A moment bootstrap for the spinless model with two repulsions on the simple cubic lattice at n = 1/3

Spinless fermions move on an infinite three-dimensional lattice. The bond vectors, in the lattice basis, are of two types:
  α: (1,0,0), (0,1,0), (0,0,1), with t = 1, V = 1
  β (farther pairs): (1,1,0), (1,0,1), (1,0,−1), (1,−1,0), (0,1,1), (0,1,−1), with t = 0, V = 0.75
Each site has 18 bonds.

  H = Σ_bonds [−t T_ij + V n_i n_j],

with T_ij = c†_i c_j + h.c. and n_i = c†_i c_i. There are n = 1/3 fermions per site, and e is the ground-state energy per site. Which families of operators raise the lower bound on e most?

Bounds on e are rounded outwards (lower ones down, upper ones up), and a tiny safety margin can shift even round values. Gaps and percentages come from the rounded bounds.

For any operators O_a, the matrix ⟨O_a† O_b⟩ is positive semidefinite. The expectation values (moments) of a ground state averaged over the symmetries of H obey this. So the least energy of all symmetric moments that do, and that have the given density, is a lower bound, which a sum of squares certifies. Sites are named by position, so 100 is the site at (1,0,0). The equation of motion
  [c(111), H] = −[c(011) + c(101) + c(110) + c(112) + c(121) + c(211)] + 0.75 [n(001) + n(010) + n(012) + n(021) + n(100) + n(102) + n(120) + n(122) + n(201) + n(210) + n(212) + n(221)] c(111) + [n(011) + n(101) + n(110) + n(112) + n(121) + n(211)] c(111)
suggests which O to try.

Positive density matrices on single bonds, kept throughout, give e ≥ −2.0001. At that optimum the amplitudes g = ⟨c†_i c_j⟩ around a site have Σg² = 6 × 0.3333² + 12 × 0.0000² ≈ 0.667, above Pauli's limit ⟨n⟩(1 − ⟨n⟩) = 0.333 × 0.667 ≈ 0.222. Operators are taken from windows: those of radius 0 and 1, counted in bonds, around the sites 000 001 010 011 100 101 110 111 hold 8 and 56 sites. Taking as O every c_i and c†_i in the largest window gives −0.9768.

Upper bounds come from trial states. Uncorrelated sites, filled at random, have energy 5/6. A Hartree–Fock state with about equal densities on all sites gives e ≤ −0.1442. Separate rods holding 1/2 of the bonds, in matrix-product states of bond dimension 50, give e ≤ −0.0011. A gap is the distance from a lower bound to −0.1442, relative to the energy 5/6 + 0.1442 ≈ 0.9775 gained over the uncorrelated sites.

Each round now tries every remaining family and keeps the best. One-site operators fill the window of radius 1, and the others that of radius 0, which has 24 bonds. Here a pair i, j is a bond; a triple i, j, k is any three connected sites; l is two bonds from i; ñ_i = n_i − ½. Adjoints are included. The 7-site ρ is the density matrix of the sites 000 001 010 011 100 101 110. Trials above a size limit were skipped. Each entry is the rise of the rounded lower bound, in percent of the distance 0.8326 from −0.9768 to the upper bound, and 0 stands for anything under 0.05.
family | new moments at first | round 1 | round 2 | round 3 | round 4 | round 5
{n_i, c†_i c_j} | 49 | 58.6 | 2.6 | 0.3 | 0.3 | kept
c_i c_j | 10 | 18.8 | 0 | 0 | 0 | 0
ñ_i c_j | 62 | 66.7 | kept | kept | kept | kept
c†_i c_j c_k | 199 | 0 | not tried | not tried | not tried | not tried
ñ_i ñ_j c_k | 234 | 39.7 | not tried | not tried | not tried | not tried
c_i c_j c_k | 61 | 0 | 0.4 | 0.1 | 0 | 0
c†_i c_l | 3 | 0 | 0 | 0 | 0 | 0.5
ñ_i c_l | 17 | 0 | 4.7 | kept | kept | kept
7-site ρ | 180 | 60.9 | 4.1 | 0.5 | kept | kept
Once ñ_i c_j is in, the gain from ñ_i c_l grows from 0% to 4.7%. Once {n_i, c†_i c_j} is in, the gain from c†_i c_l grows from 0% to 0.5%. Most of what 7-site ρ offered in round 1 is also supplied by ñ_i c_j. Most of what {n_i, c†_i c_j} offered in round 1 is also supplied by ñ_i c_j.

In the ladder each row adds to those above it. The last columns are some uncertified means at one optimum. Sums and limits use their unrounded values.
added | moments | largest matrix | seconds for this solve alone | lower bound | gap | T_ij on α | n_i n_j on α | n_i n_j on β | Σg² | Pauli's limit
bonds only | 5 | 2 | <0.1 | −2.0001 | 190% | 0.667 | 0.000 | 0.000 | 0.667 | 0.222
c_i | 20 | 56 | <0.1 | −0.9768 | 85% | 0.326 | 0.000 | 0.000 | 0.177 | 0.222
ñ_i c_j | 82 | 104 | 0.4 | −0.4217 | 28% | 0.297 | 0.056 | 0.067 | 0.145 | 0.222
ñ_i c_l | 91 | 112 | 0.4 | −0.3829 | 24% | 0.299 | 0.066 | 0.070 | 0.148 | 0.222
7-site ρ | 245 | 112 | 0.9 | −0.3787 | 24% | 0.300 | 0.066 | 0.072 | 0.150 | 0.222
{n_i, c†_i c_j} | 270 | 112 | 1 | −0.3765 | 24% | 0.302 | 0.066 | 0.074 | 0.153 | 0.222
c†_i c_l | 271 | 113 | 1 | −0.3725 | 23% | 0.302 | 0.067 | 0.074 | 0.152 | 0.222

From the bound −0.3725 after round 5, leaving out c_i costs 0.1040; ñ_i c_j costs 0.0352; ñ_i c_l costs 0.0099; {n_i, c†_i c_j} costs 0.0062; c†_i c_l costs 0.0040; 7-site ρ costs 0.0023.

The gap 0.2283 of the best bound splits among the terms of H by the difference of their uncertified means:
term | coefficient per site | mean in the bound | in the best trial state | part of the gap
T_ij on α bonds | −3 | 0.302 | 0.301 | 0.003
n_i n_j on α bonds | 3 | 0.067 | 0.088 | 0.063
n_i n_j on β bonds | 4.5 | 0.074 | 0.110 | 0.162

Result: −0.3725 ≤ e ≤ −0.1442, a gap of 23%.